Intermediate Hamiltonians for the Haken exciton potential

In the continuum in three dimensions, H = −½∇² + V(r) in atomic units, with V(r) = −(1 + 0.5(e^(−2r) + e^(−4r)))/r. Bound the lowest level E with ℓ = 0 and with ℓ = 1, by splitting off a solvable Coulomb Hamiltonian H₀ and projecting the rest on N functions. Errors, in brackets, are relative to the binding energy.

Bounds are rounded outwards (lower ones down, upper ones up), and the Sturmians' κ and Z in the safe direction. Errors come from the printed numbers.

Write H = H₀ + W with W > 0. By Cauchy–Schwarz, W ≥ Σ|i⟩(B⁻¹)ᵢⱼ⟨j| for any N functions, where Bᵢⱼ = ⟨i|1/W|j⟩. Bazley takes H₀'s lowest eigenstates, so the levels are bounded below by those of an N×N matrix, but capped at the first level of H₀ that is left out. Ritz's upper bound uses ⟨i|W|j⟩ in place of B⁻¹. Integrals and eigenvalues are enclosed in interval arithmetic, and errors are measured from the middle of a validated node count's interval. The tables give that matrix's lowest eigenvalue, the cap, and the resulting bounds.

For ℓ = 0, −0.7901512 < E < −0.7901511, and the next level is between −0.15061 and −0.15060. The base potential −2/r leaves W = (1 − 0.5e^(−2r) − 0.5e^(−4r))/r. H₀'s levels begin −2, −0.5 and −2/9, and its first two reduced radial functions are r e^(−2r) and (1 − r)r e^(−r). In the first, ⟨1/W⟩ ≈ 0.887153, whose inverse 1.12720 replaces ⟨W⟩ = 47/36 ≈ 1.30556. For N = 2, with normalized functions, B ≈ [[0.8871533, −0.2505555], [−0.2505555, 3.017704]] and B⁻¹ ≈ [[1.15427, 0.0958372], [0.0958372, 0.339335]].
N | matrix's lowest | cap | lower | Ritz | lower, next level
1 | −0.8728 | −0.5 | −0.873 (10%) | −0.694 (12%) | −0.500 (232%)
2 | −0.8589 | −2/9 | −0.859 (8.7%) | −0.753 (4.7%) | −0.223 (48%)
3 | −0.8555 | −1/8 | −0.856 (8.3%) | −0.759 (3.9%) | −0.1600 (6.2%)
4 | −0.8542 | −0.08 | −0.855 (8.2%) | −0.762 (3.6%) | −0.1599 (6.2%)
6 | −0.8531 | −2/49 | −0.854 (8.1%) | −0.763 (3.4%) | −0.1597 (6.0%)

Bound Coulomb states are not complete, but the Sturmians Sₙ, which are r e^(−κr) times Laguerre polynomials orthonormal in the weight 1/r, are. With a base −Z/r, they make H₀ + ½κ² diagonal, with entries κ(n + 1) − Z for n = 0, 1, …. Projecting W on Sₙ/r then proves E ≥ −½κ² if that diagonal plus B⁻¹ is positive, and no omitted entry is negative. Any Z ≥ 2 keeps W positive, and Z is taken about as large as the omitted entries allow. The Ritz column uses its own κ, at which −½κ² is its result. For N = 1, κ = 1.275 and Z = 2.54 give the entries −1.265 and 0.01, and B⁻¹ ≈ 1.26518 lifts the first to 0.00018. For N = 2, κ = 1.2601 and Z = 3.7 give the entries −2.4399, −1.1798 and 0.0803. Then B ≈ [[0.40805444, 0.028271441], [0.028271441, 0.40119358]], and the sum [[0.0227769, −0.173541], [−0.173541, 1.32499]] has determinant 0.000063.
N | κ | Z | lower | Sturmian Ritz | time
1 | 1.275 | 2.54 | −0.813 (2.9%) | −0.747 (5.5%) | 80 ms
2 | 1.2601 | 3.7 | −0.7940 (0.49%) | −0.778 (1.5%) | 0.2 s
3 | 1.2577 | 5 | −0.79091 (0.096%) | −0.7862 (0.50%) | 0.3 s
4 | 1.25728 | 6.2 | −0.79038 (0.029%) | −0.7887 (0.18%) | 0.5 s
6 | 1.257119 | 8.7 | −0.790175 (0.0030%) | −0.78997 (0.023%) | 0.8 s
From below, one Sturmian beats the best result with six bound states.

For ℓ = 1, −0.12691649 < E < −0.12691648, and the next level is between −0.056181 and −0.056180. With the base −2/r, H₀'s levels begin −0.5, −2/9 and −1/8, and its first two reduced radial functions are r²e^(−r) and (1 − r/3)r²e^(−2r/3). In the first, ⟨1/W⟩ ≈ 2.52266, whose inverse 0.396407 replaces ⟨W⟩ = 2495/5184 ≈ 0.481289. For N = 2, with normalized functions, B ≈ [[2.52266, −0.874163], [−0.874163, 6.25544]] and B⁻¹ ≈ [[0.416580, 0.0582147], [0.0582147, 0.167996]].
N | matrix's lowest | cap | lower | Ritz | lower, next level
1 | −0.1036 | −2/9 | −0.223 (76%) | −0.018 (86%) | −0.223 (297%)
2 | −0.12884 | −1/8 | −0.1289 (1.6%) | −0.1251 (1.4%) | −0.1250 (122%)
3 | −0.12884 | −0.08 | −0.1289 (1.6%) | −0.1251 (1.4%) | −0.0800 (42%)
4 | −0.12883 | −1/18 | −0.1289 (1.6%) | −0.1252 (1.4%) | −0.05687 (1.2%)
6 | −0.12881 | −1/32 | −0.1289 (1.6%) | −0.1253 (1.3%) | −0.05687 (1.2%)
The cap sets the lower bound on E at N = 1.

The deeper base −4/r, tuned for N = 6, has the levels −2, −8/9 and −0.5. In its lowest state, ⟨1/W⟩ ≈ 0.4241614, whose inverse 2.35759 replaces ⟨W⟩ = 7439/2592 ≈ 2.86998. For N = 2, with normalized functions, B ≈ [[0.4241614, −0.1449816], [−0.1449816, 1.043377]] and B⁻¹ ≈ [[2.47515, 0.343933], [0.343933, 1.00622]].
N | matrix's lowest | cap | lower | Ritz | lower, next level
1 | 0.3576 | −8/9 | −0.889 (600%) | 0.870 (785%) | −0.889 (1480%)
2 | −0.0914 | −0.5 | −0.500 (294%) | −0.071 (44%) | −0.500 (790%)
3 | −0.12578 | −0.32 | −0.320 (152%) | −0.1240 (2.3%) | −0.320 (470%)
4 | −0.127145 | −2/9 | −0.223 (76%) | −0.12666 (0.20%) | −0.223 (297%)
6 | −0.127151 | −1/8 | −0.12716 (0.19%) | −0.12667 (0.19%) | −0.1250 (122%)
The cap sets the lower bound on E at N = 1, 2, 3 and 4.

With Sturmians, the entries are κ(n + 2) − Z. For N = 1, κ = 0.667 and Z = 2 give the entries −0.666 and 0.001, and B⁻¹ ≈ 0.983253 lifts the first to 0.32. For N = 2, κ = 0.50404 and Z = 2.01 give the entries −1.00192, −0.49788 and 0.00616. Then B ≈ [[0.99795285, 0.010966075], [0.010966075, 1.0062998]], and the sum [[0.00025136, −0.010921], [−0.010921, 0.49598]] has determinant 5.4×10⁻⁶.
N | κ | Z | lower | Sturmian Ritz | time
1 | 0.667 | 2 | −0.223 (76%) | −0.12678 (0.11%) | 0.1 s
2 | 0.50404 | 2.01 | −0.12703 (0.089%) | −0.126831 (0.067%) | 0.3 s
3 | 0.503898 | 2.51 | −0.126957 (0.032%) | −0.126856 (0.048%) | 0.3 s
4 | 0.503855 | 3 | −0.126935 (0.015%) | −0.126881 (0.028%) | 0.5 s
6 | 0.5038279 | 4 | −0.1269213 (0.0038%) | −0.126902 (0.011%) | 0.9 s
From below, two Sturmians beat the best result with six bound states.